The third heavy-hole miniband of a GaAs/AlGaAs superlattice with five layers in 11.1 nm

At zero in-plane momentum, a heavy hole's envelope u(z) has H = −(d/dz) p (d/dz) + V, with p = (38.1/m) meV nm² for a relative mass m. These model layers repeat without end:

layer | material | d (nm) | V (meV) | m
1 | Al0.4Ga0.6As | 1.5 | 200 | 0.39
2 | GaAs | 3 | 0 | 0.35
3 | Al0.1Ga0.9As | 0.8 | 50 | 0.36
4 | Al0.3Ga0.7As | 0.8 | 150 | 0.38
5 | GaAs | 5 | 0 | 0.35

Enclose miniband 3 for all Bloch vectors, in meV.

All bounds are rounded outwards (lower ones down, upper ones up). Widths, gaps and percentages come from the printed bounds.

A free (Neumann) cut lets u jump, so it can only lower the levels. A hard (Dirichlet) one forces u = 0, and can only raise them. Neither leaves any dependence on the Bloch vector. Cutting all five interfaces leaves boxes with levels V + p(jπ/d)², from j = 0 if free and j = 1 if hard. Here p ≈ 97.69, 108.86, 105.8, 100.26, 108.86 and pπ²/d² ≈ 428.5, 119.4, 1632, 1546, 42.98. Rounded outwards, the free levels start 0, 0, 42, 50 and the hard ones 43, 120, 172, 387.

Cutting through the middles of layers 1 and 4 leaves two wells.

between layers | lowest free levels ≥ | lowest hard levels ≤
1 and 4 | 32.7, 120.6 | 49.8, 195.2
4 and 1 | 17.6, 75.0, 174.9 | 29.7, 118.5, 266.0

Sorted, these put miniband 3 in [75.0, 118.5] and miniband 4 above 120.6, which proves a gap between them.

Each level is certified by a count. A layer's solution with end values u and w gives ⟨H − E⟩ = a(u² + w²) − 2buw, where q = √(|E − V|/p), a = pq cot qd and b = pq/sin qd (hyperbolic if E < V). Adding these forms gives an exact Schur complement, a cyclic matrix in which neighbouring interfaces couple by −b (the last by +b if u is antiperiodic). So the levels below E number Σ ⌊qd/π⌋, over layers with E > V, plus that matrix's negative pivots (Wittrick–Williams).

By Floquet theory the bottom of miniband 3 is the third periodic level. At E = 87.1, with p and q unrounded in the later columns:

layer | E − V | q | qd | a | b
1 | −112.9 | 1.0750 | 1.613 | 113.717 | 43.613
2 | 87.1 | 0.8945 | 2.684 | −197.481 | 220.182
3 | 37.1 | 0.5921 | 0.474 | 122.247 | 137.371
4 | −62.9 | 0.7921 | 0.634 | 141.670 | 117.319
5 | 87.1 | 0.8945 | 4.473 | 23.817 | −100.243

From the interface before layer 1, the diagonal is 137.534, −83.764, −75.234, 263.917, 165.487 and the corner entry 100.243. These rounded entries have pivots 138, −97.6, 422, 219, 0.25, of the same signs as the exact ones, so the count is 1 + 1 = 2 and the bottom is above 87.1.

The top of miniband 3 is the third antiperiodic level. At E = 96.3:

layer | E − V | q | qd | a | b
1 | −103.7 | 1.0303 | 1.545 | 110.239 | 44.966
2 | 96.3 | 0.9406 | 2.822 | −309.039 | 325.558
3 | 46.3 | 0.6614 | 0.529 | 119.708 | 138.673
4 | −53.7 | 0.7318 | 0.585 | 139.332 | 118.445
5 | 96.3 | 0.9406 | 4.703 | 0.984 | −102.391

From the interface before layer 1, the diagonal is 111.223, −198.800, −189.331, 259.040, 140.316 and the corner entry −102.391. These rounded entries have pivots 111, −217, 299, 195, −0.21, of the same signs as the exact ones, so the count is 1 + 2 = 3 and the top is below 96.3.

Bisecting on the same count gives the levels for each choice of cut:

cut at | bottom ≥ | top ≤ | excess over the last row's width | time
every interface | 42 | 172 | 1324% | –
every barrier | 75.0 | 118.5 | 376% | 0.3 s
middle of layer 1 only | 85.6 | 98.1 | 37% | 75 ms on average
middle of layer 2 only | 50.2 | 132.8 | 805% | –
middle of layer 3 only | 82.4 | 97.8 | 69% | –
middle of layer 4 only | 79.6 | 109.6 | 229% | –
middle of layer 5 only | 43.5 | 98.2 | 499% | –
no cut | 87.14 | 96.27 | – | 54 ms

The free cut in layer 4 loses about 7.5 at the bottom. Adding γu² just after it and subtracting γu² just before it changes nothing in the uncut crystal, but makes the bound 84.74 at γ = 28, 87.14 at γ = 56 and 70.00 at γ = 110 meV nm. These γ are chosen from the uncut crystal's edge state, as about half, once and twice its p(du/dz)/u ≈ 56.4 there.

With no cut, the bottom is also at most 87.15 and the top at least 96.26, so the width lies in [9.11, 9.13]. Miniband 2 ends in [43.07, 43.08], so the gap below lies in [44.06, 44.08]. Miniband 4 starts in [141.45, 141.46], so the gap above lies in [45.18, 45.20].